Low levels of the arctan-regularized Coulomb potential, bounded by tangent power laws

In the continuum in three dimensions, H = −½∇² + V(r) in atomic units, with V(r) = −arctan(r)/r. A level (n,ℓ) has n radial nodes and angular momentum ℓ. Bound (0,0), (0,1), (1,0), (0,2), (0,3), (2,0), (0,4), (2,1) and (3,0), with errors relative to each level's binding energy.

Bounds are rounded outwards (lower ones down, upper ones up). Errors and gaps come from the printed numbers.

Here V′ = arctan(r)/r² − 1/(r(1 + r²)) is positive, and V″ = 2(1 + 2r²)/(r²(1 + r²)²) − 2 arctan(r)/r³. If V is a convex function of h(r), each tangent c + a h lies below V and bounds every level from below, by min–max. Concavity gives upper bounds. Any contact radius t is valid. The tables round the best t, and give the tangent's a and c, the level in the potential a h, and the bound that results. Errors are measured from the middle of the node count's intervals, in the last table.

For h = −1/r, rV″ + 2V′ = 2r/(1 + r²)² is positive, so V is convex in h. Then a = arctan(t) − t/(1 + t²) and c = −1/(1 + t²). The Coulomb levels give E ≥ c − 0.5a²/N², with N = n + ℓ + 1. This is best where t³V′ = t arctan(t) − t²/(1 + t²) equals N².
level | N | t | a | c | level of a h | lower | error
(0,0) | 1 | 1.68 | 0.59437 | −0.2616 | −0.1766 | −0.439 | 19%
(0,1) | 2 | 3.8 | 1.0674 | −0.0648 | −0.1424 | −0.208 | 8.1%
(1,0) | 2 | 3.8 | 1.0674 | −0.0648 | −0.1424 | −0.208 | 34%
(0,2) | 3 | 7 | 1.2889 | −0.02000 | −0.09229 | −0.1123 | 3.2%
(0,3) | 4 | 11.5 | 1.39775 | −0.00750 | −0.06105 | −0.0686 | 1.6%
(2,0) | 3 | 7 | 1.2889 | −0.02000 | −0.09229 | −0.1123 | 33%
(0,4) | 5 | 17.2 | 1.45478 | −0.003369 | −0.042328 | −0.04570 | 0.80%
(2,1) | 4 | 11.5 | 1.39775 | −0.00750 | −0.06105 | −0.0686 | 14%
(3,0) | 4 | 11.5 | 1.39775 | −0.00750 | −0.06105 | −0.0686 | 29%

For h = r², rV″ − V′ = (3 + 5r²)/(r(1 + r²)²) − 3 arctan(r)/r² is negative, so V is concave in h. Then a = 0.5(arctan(t)/t − 1/(1 + t²))/t² and c = 0.5/(1 + t²) − 1.5 arctan(t)/t. The oscillator gives E ≤ c + M√(0.5a), with M = 4n + 2ℓ + 3. This is best where t³V′ = t arctan(t) − t²/(1 + t²) equals 0.25M².
level | M | t | a | c | level of a h | upper | error
(0,0) | 3 | 2.6 | 0.02471 | −0.6300 | 0.3335 | −0.296 | 20%
(0,1) | 5 | 5.2 | 0.0042507 | −0.38048 | 0.23051 | −0.149 | 23%
(1,0) | 7 | 9.1 | 0.0008976 | −0.2349 | 0.1483 | −0.086 | 44%
(0,2) | 7 | 9.1 | 0.0008976 | −0.2349 | 0.1483 | −0.086 | 21%
(0,3) | 9 | 14.2 | 0.00024979 | −0.15604 | 0.10058 | −0.0554 | 18%
(2,0) | 11 | 21 | 0.00007967 | −0.10767 | 0.06943 | −0.0382 | 55%
(0,4) | 11 | 21 | 0.00007967 | −0.10767 | 0.06943 | −0.0382 | 16%
(2,1) | 13 | 28 | 0.00003415 | −0.08160 | 0.05372 | −0.0278 | 54%
(3,0) | 15 | 37 | 0.00001497 | −0.06222 | 0.04104 | −0.0211 | 60%

A validated node count gives the true levels. They are shown with the gap between the best bounds above, the uncertified mean radius, and the local power 1 + rV″/V′ there:
level | E between | envelope gap | ⟨r⟩ | power
(0,0) | −0.3686 and −0.3685 | 39% | 2.51 | −0.30
(0,1) | −0.1924 and −0.1923 | 31% | 4.83 | −0.67
(1,0) | −0.1548 and −0.1547 | 79% | 6.95 | −0.79
(0,2) | −0.10883 and −0.10882 | 24% | 8.27 | −0.82
(0,3) | −0.06755 and −0.06754 | 20% | 13.0 | −0.89
(2,0) | −0.08448 and −0.08447 | 88% | 13.3 | −0.90
(0,4) | −0.045336 and −0.045335 | 17% | 19.0 | −0.93
(2,1) | −0.06015 and −0.06014 | 68% | 18.3 | −0.93
(3,0) | −0.05309 and −0.05308 | 89% | 21.5 | −0.94

Of the eight steps between these levels in order of energy, the envelopes prove (0,0) < (0,1). Convexity in −1/r itself (Baumgartner–Grosse–Martin) puts (1,0) above (0,1) and (3,0) above (2,1), in fact by 0.038 and 0.0071. Concavity in r² puts (1,0) below (0,2), in fact by 0.046.